Ising model on the pyrochlore lattice, with J₁, J₃, J₄ and h

The infinite pyrochlore lattice has sites (0,0,0), (1,1,0), (1,0,1), (0,1,1), repeated with periods (2,2,0), (2,0,2) and (0,2,2), with metric R² = x² + y² + z². Each site has a spin σ = ±1, and H = Σ J σᵢσⱼ − Σ h σᵢ, counting each pair once, with couplings labelled by symmetry class.

class | R² | example | pairs per site
1 | 2 | (0,0,0) to (1,1,0) | 3
3 | 8 | (0,0,0) to (−2,2,0), no site at its midpoint | 3
4 | 10 | (0,0,0) to (−3,1,0) | 6

Bound the ground-state energy per site, E₀, for (J₁, J₃, J₄, h) = (5, 1, 1, 22), (−3, 1, −1, 4), (6, 2, −1, 16), (−3, 1, 1, 1) and (8, −1, −1, 13).

With spatial averages M = ⟨σ⟩ and C = ⟨σᵢσⱼ⟩, the energy per site is E = 3J₁C₁ + 3J₃C₃ + 6J₄C₄ − hM. An inequality that holds in every state of a small cluster can be averaged over all the cluster's symmetry images. That makes it a linear constraint on these moments in any configuration, periodic or not. Below, a, b, c, … are the values on a cluster's sites, in order, and brackets give the classes of their pairs. Each step adds a constraint that the last optimum violates, and minimizes E again. The steps were picked from a wider search, with the final certificate known.

For (5, 1, 1, 22), E = −22M + 15C₁ + 3C₃ + 6C₄. Term by term, E ≥ −46 at the moments (M, C₁, C₃, C₄) = (1, −1, −1, −1).
On the pair a (0,0,0), b (1,1,0) [in class 1], L₁ = ⟨(1−a)(1−b)⟩ = 1 − 2M + C₁ ≥ 0. It was −2 at the last optimum; now linear programming gives E ≥ −24 at (0, −1, −1, −1).
On the triangle a (0,0,0), b (−3,1,0), c (0,1,1) [ac in class 1; ab, bc in 4], ⟨(a+b+c)²⟩ = 3 + 2C₁ + 4C₄ ≥ 1, as the sum is odd, so L₂ = 1 + C₁ + 2C₄ ≥ 0. It was −2; now E ≥ −18 at (0, −1, −1, 0).
On (0,0,0), (−2,2,0), (−2,0,2) [all pairs in class 3], (a+b+c)² ≥ 1 gives L₃ = 1 + 3C₃ ≥ 0. It was −2; now E ≥ −16 at (0, −1, −1/3, 0).
On (0,0,0), (1,1,0), (1,0,1) [all pairs in class 1], (a+b+c)² ≥ 1 gives L₄ = 1 + 3C₁ ≥ 0. It was −2; now E ≥ −46/3 at (1/3, −1/3, −1/3, −1/3).
On the rectangle a (2,−2,0), b (3,−1,0), c (0,0,0), d (1,1,0) [ab, cd in 1; ac, bd in 3; ad, bc in 4], ⟨(a+b+c+d−1)²⟩ = 5 − 8M + 4C₁ + 4C₃ + 4C₄ ≥ 1, so L₅ = 1 − 2M + C₁ + C₃ + C₄ ≥ 0. It was −2/3; now E ≥ −40/3 at (1/3, −1/3, 1/3, −1/3).
On the regular tetrahedron a (0,0,0), b (1,1,0), c (1,0,1), d (0,1,1) [all pairs in class 1], ⟨(a+b+c+d−1)²⟩ = 5 − 8M + 12C₁ ≥ 1, so L₆ = 1 − 2M + 3C₁ ≥ 0. It was −2/3; now E ≥ −25/2 at (1/2, 0, 1/2, −1/2).
On (0,0,0), (−3,1,0) [in class 4], L₇ = ⟨(1−a)(1−b)⟩ = 1 − 2M + C₄ ≥ 0. It was −1/2; now E ≥ −11 at (1/2, 0, 0, 0).
The certificate is E + 11 = (3/2)L₁ + 3L₅ + (7/2)L₆ + 3L₇, in which no term is negative. From above, a search of periodic cells suggests σ = −1 only at (0,0,0), (2,3,1), (3,1,2), (1,2,3), with periods (4,0,0), (0,4,0), (0,0,4) (16-site cell). Per cell 24 of 48, 24 of 48 and 48 of 96 pairs are antiparallel, which matches the optimum, so E₀ = −11.
Relative to the ordering energy (a uniformly random configuration’s energy minus this one’s), 11, the gap went 318%, 118%, 64%, 45%, 39%, 21%, 14%, 0, and dropping one constraint reopens it to 9.1% (L₁), 9.1% (L₅), 21% (L₆) or 14% (L₇). For general couplings the multipliers are (6J₃ + 3h − 6J₁ − 36J₄)/4 on L₁, 3J₃ on L₅, (6J₁ − 6J₃ + 12J₄ − h)/4 on L₆ and 6J₄ − 3J₃ on L₇. Varying h alone, the proof holds for 20 ≤ h ≤ 36.

For (−3, 1, −1, 4), E = −4M − 9C₁ + 3C₃ − 6C₄. With L₁ to L₇, E ≥ −20 at (1, 1, −1/3, 1).
On (0,0,0), (−2,2,0) [in class 3], L₈ = ⟨(1−a)(1−b)⟩ = 1 − 2M + C₃ ≥ 0. It was −4/3; now E ≥ −52/3 at (1/3, 1, −1/3, 1).
On (3,−1,0), (0,0,0), (1,1,0) [bc in 1; ac in 3; ab in 4], (a−b+c)² ≥ 1 gives L₉ = 1 − C₁ + C₃ − C₄ ≥ 0. It was −4/3; now E ≥ −16 at (1, 1, 1, 1).
The certificate is E + 16 = 2L₈ + L₉ + 8(1 − C₁) + 5(1 − C₄). Take σ = +1 everywhere. Per cell 0 of 12, 0 of 12 and 0 of 24 pairs are antiparallel, which matches the optimum, so E₀ = −16.
Relative to the ordering energy, 16, the gap went 25%, 8.3%, 0, and dropping one constraint reopens it to 8.3% (L₉). Dropping just L₈ costs nothing. For general couplings the multipliers are h/2 on L₈, (6J₃ − h)/2 on L₉, (h − 6J₁ − 6J₃)/2 on (1 − C₁) and (h − 6J₃ − 12J₄)/2 on (1 − C₄). Varying h alone, the proof holds for 0 ≤ h ≤ 6.

For (6, 2, −1, 16), E = −16M + 18C₁ + 6C₃ − 6C₄. With L₁ to L₉, E ≥ −14 at (1/2, 0, 0, 1).
On a (4,0,0), b (1,1,0), c (2,2,0), d (1,0,1), e (4,1,1), f (2,0,2) [ae, bc, bd, df in 1; bf, cd, ce, ef in a further class 2, with R² = 6; ac, af, cf in 3; ab, ad, be, de in 4], ⟨(a−b+c−d+e+f−1)²⟩ = 7 − 4M + 6C₃ − 8C₄ ≥ 1, so L₁₀ = 3 − 2M + 3C₃ − 4C₄ ≥ 0. It was −2; now E ≥ −34/3 at (1/3, −1/9, −1/3, 1/3).
On a (0,0,0), b (1,1,0), c (2,2,0), d (1,0,1), e (0,1,1), f (3,2,1), g (2,3,1), k (2,0,2), l (3,1,2), m (0,2,2), o (1,3,2), p (2,1,3), r (1,2,3), add these lines, whose means follow the arrows:
  −2a − 3(b + c + d + e + k + m) → −20M
  3(bc + dk + em) + 2(ab + ad + ae) + fl + go + pr − (cf + cg + fg + kl + kp + lp + mo + mr + or) → 9C₁
  3(ck + cm + km) + 2(bl + bo + df + dr + eg + ep) + fr + gp + lo → 24C₃
  −2(bp + br + cp + cr + dg + do + ef + el + fm + gk + ko + lm) → −24C₄
Over 2¹³ states the least sum is −23, so L₁₁ = 23 − 20M + 9C₁ + 24C₃ − 24C₄ ≥ 0. It was −2/3; now E ≥ −56/5 at (2/5, −1/15, −1/5, 2/5).
The certificate is E + 56/5 = (27/5)L₆ + (3/10)L₈ + (3/10)L₁₀ + (1/5)L₁₁. Take σ = −1 only at (0,0,0), (−3,1,0), (5,1,0), (2,2,0), (0,−3,1), (0,1,1), (1,4,1), (0,5,1), (3,1,2), (1,2,3), (0,0,4), (1,0,5), with periods (2,2,4), (−2,4,2), (4,4,−4) (36-site cell). Per cell 60 of 108, 72 of 108 and 84 of 216 pairs are antiparallel, and the moments are (1/3, −1/9, −1/3, 2/9), so −56/5 ≤ E₀ ≤ −32/3. The gap, (3/10)·(4/9) + (1/5)·2 = 8/15, comes from L₁₀ = 4/9 and L₁₁ = 2. The search did not close it.
Relative to the ordering energy, 32/3, the gap went 31%, 6.3%, 5.0%, and dropping one constraint widens it to 38% (L₆), 5.5% (L₈), 5.5% (L₁₀) or 6.3% (L₁₁). The simpler choice of σ = −1 only at (0,0,0), (1,5,0), (5,0,1), (2,3,1), (3,1,2), (1,2,3), (0,1,5), with periods (4,−2,2), (2,4,−2), (−2,2,4) (28-site cell) has moments (1/2, 0, 0, 5/14), so the certificate's nonzero terms are L₁₀ = 4/7 and L₁₁ = 31/7, and it lies (3/10)·(4/7) + (1/5)·(31/7) = 37/35 above the lower bound.

For (−3, 1, 1, 1), E = −M − 9C₁ + 3C₃ + 6C₄. With L₁ to L₁₁, E ≥ −16 at (0, 1, −1/3, −1).
On the sites of L₉, (a+b−c)² ≥ 1 gives L₁₂ = 1 − C₁ − C₃ + C₄ ≥ 0. It was −2/3; now E ≥ −37/3 at (1/3, 1, −1/3, −1/3).
On the tetrahedron a (2,−1,1), b (1,0,1), c (0,0,0), d (−1,−1,0) [ab, bc, cd in 1; da in 4], one of a = b, b = c, c = d, d ≠ a must fail. Their failure rates obey 3(1 − C₁)/2 + (1 + C₄)/2 ≥ 1, or L₁₃ = 2 − 3C₁ + C₄ ≥ 0. It was −4/3; now E ≥ −65/7 at (1/7, 3/7, −1/3, −5/7).
On the tetrahedron a (0,1,1), b (0,0,0), c (3,−1,0), d (3,2,1) [ab in 1; bc, cd, da in 4], one of a = b, b ≠ c, c ≠ d, d ≠ a must fail. Their failure rates obey (1 − C₁)/2 + 3(1 + C₄)/2 ≥ 1, or L₁₄ = 2 − C₁ + 3C₄ ≥ 0. It was −4/7; now E ≥ −35/4 at (1/4, 1/2, −1/3, −1/2).
On (3,−1,0), (0,0,0), (0,1,1) [bc in 1; ab in 4; ac in a further class 5, with R² = 14], (a+b−c)² ≥ 1 gives 1 − C₁ + C₄ − C₅ ≥ 0. On the tetrahedron a (3,0,−1), b (1,−3,0), c (0,0,0), d (1,0,1) [cd in 1; ad in 3; ac, bc, bd in 4; ab in 5], ⟨(a+b+c+d−1)²⟩ = 5 − 8M + 2C₁ + 2C₃ + 6C₄ + 2C₅ ≥ 1, so 2 − 4M + C₁ + C₃ + 3C₄ + C₅ ≥ 0. Adding these two cancels C₅ and leaves L₁₅ = 3 − 4M + C₃ + 4C₄ ≥ 0. It was −1/3; now E ≥ −26/3 at (1/6, 1/2, −1/3, −1/2).
On a (0,−1,−1), b (3,0,−1), c (2,1,−1), d (1,2,−1), e (3,−1,0), f (0,0,0), g (1,1,0), k (2,2,0), l (2,−1,1), m (1,0,1), o (0,1,1), p (3,2,1), r (1,−1,2), s (2,0,2), t (3,1,2), u (0,2,2), add:
  −4(a + b + c + e + k + l + p + s + t + u) → −40M
  −2(bc + be + cg + dg + el + fg + fm + gk + gm + go + kp + lm + mo + mr + ms + pt + st) − 4(af + fo + ou) − 5(cd + dk + lr + rs) → −66C₁
  6(ac + al + cl + ks + ku + su) + 5(bp + et) + bm + eg + gt + mp → 50C₃
  6(ad + ar + du + ru) + 5(cs + kl) + 4(bs + ct + ek + lp) + 2(ab + ae + bf + ef + op + ot + pu + tu) → 66C₄
Over 2¹⁶ states the least sum is −86, so L₁₆ = 43 − 20M − 33C₁ + 25C₃ + 33C₄ ≥ 0. It was −5/3; now E ≥ −103/12 at (1/12, 1/2, −1/3, −1/2).
The certificate is E + 103/12 = (7/12)L₃ + (177/80)L₁₃ + (57/80)L₁₄ + (1/20)L₁₆. Take σ = −1 only where 9x + 7y + z ≡ 0, 2, 6, 8, 16 mod 24 (24-site cell). Per cell 18 of 72, 48 of 72 and 108 of 144 pairs are antiparallel, which matches the optimum, so E₀ = −103/12.
Relative to the ordering energy, 103/12, the gap went 86%, 44%, 8.2%, 1.9%, 0.97%, 0, and dropping one constraint reopens it to 14% (L₃), 34% (L₁₃), 4.7% (L₁₄) or 0.97% (L₁₆). As C₁ = 1/2 − (3/8)L₁₃ + (1/8)L₁₄, any configuration within ε of E₀ has 1/2 − (10/59)ε ≤ C₁ ≤ 1/2 + (10/57)ε.

For (8, −1, −1, 13), E = −13M + 24C₁ − 3C₃ − 6C₄. With L₁ to L₁₆, E ≥ −17 at (0, −1/3, 1, 1).
On the sites of L₉, (b+c−a)² ≥ 1 gives L₁₇ = 1 + C₁ − C₃ − C₄ ≥ 0. It was −4/3; now E ≥ −85/7 at (0, −1/3, −1/21, 5/7).
On the sites of L₂, (a−b+c)² ≥ 1 gives L₁₈ = 1 + C₁ − 2C₄ ≥ 0. It was −16/21; now E ≥ −11 at (1/2, 0, 1/2, 1/2).
On a (3,0,−1), b (3,−1,0), c (4,0,0), d (1,1,0), e (2,2,0), f (1,0,1), g (3,2,1), k (2,0,2), l (3,1,2) [ab, ac, bc, de, df, eg, fk, gl, kl in 1; ad, ae, bf, bk, cg, cl, dg, dk, ef, el, fl, gk in 2; af, ag, bd, bl, ce, ck, dl, ek, fg in 3; ak, al, be, bg, cd, cf in 4], ⟨(d+e+f+g+k+l−a−b−c)²⟩ = 9 + 18C₁ − 6C₃ − 12C₄ ≥ 1, so L₁₉ = 4 + 9C₁ − 3C₃ − 6C₄ ≥ 0. It was −1/2; now E ≥ −21/2 at (1/2, 0, 2/3, 1/3).
On a cluster of 18 sites, optimized weights (not listed), checked on all 2¹⁸ states, give L₂₀ = 4 − 2M + 7C₁ − 3C₃ − 6C₄ ≥ 0. It was −1; now E ≥ −48/5 at (1/5, −1/5, 13/15, −1/15).
The certificate is E + 48/5 = (28/5)L₆ + (1/10)L₁₉ + (9/10)L₂₀. Take σ = −1 only where x − y + z ≡ 2 mod 4 (4-site cell). Per cell 6 of 12, 0 of 12 and 12 of 24 pairs are antiparallel, and the moments are (1/2, 0, 1, 0), so −48/5 ≤ E₀ ≤ −19/2. The gap, (1/10)·1 = 1/10, comes from L₁₉ = 1. The search did not close it.
Relative to the ordering energy, 19/2, the gap went 79%, 28%, 16%, 11%, 1.1%, and dropping one constraint widens it to 40% (L₆), 1.8% (L₁₉) or 11% (L₂₀).

The searches whose results were kept took 4 s.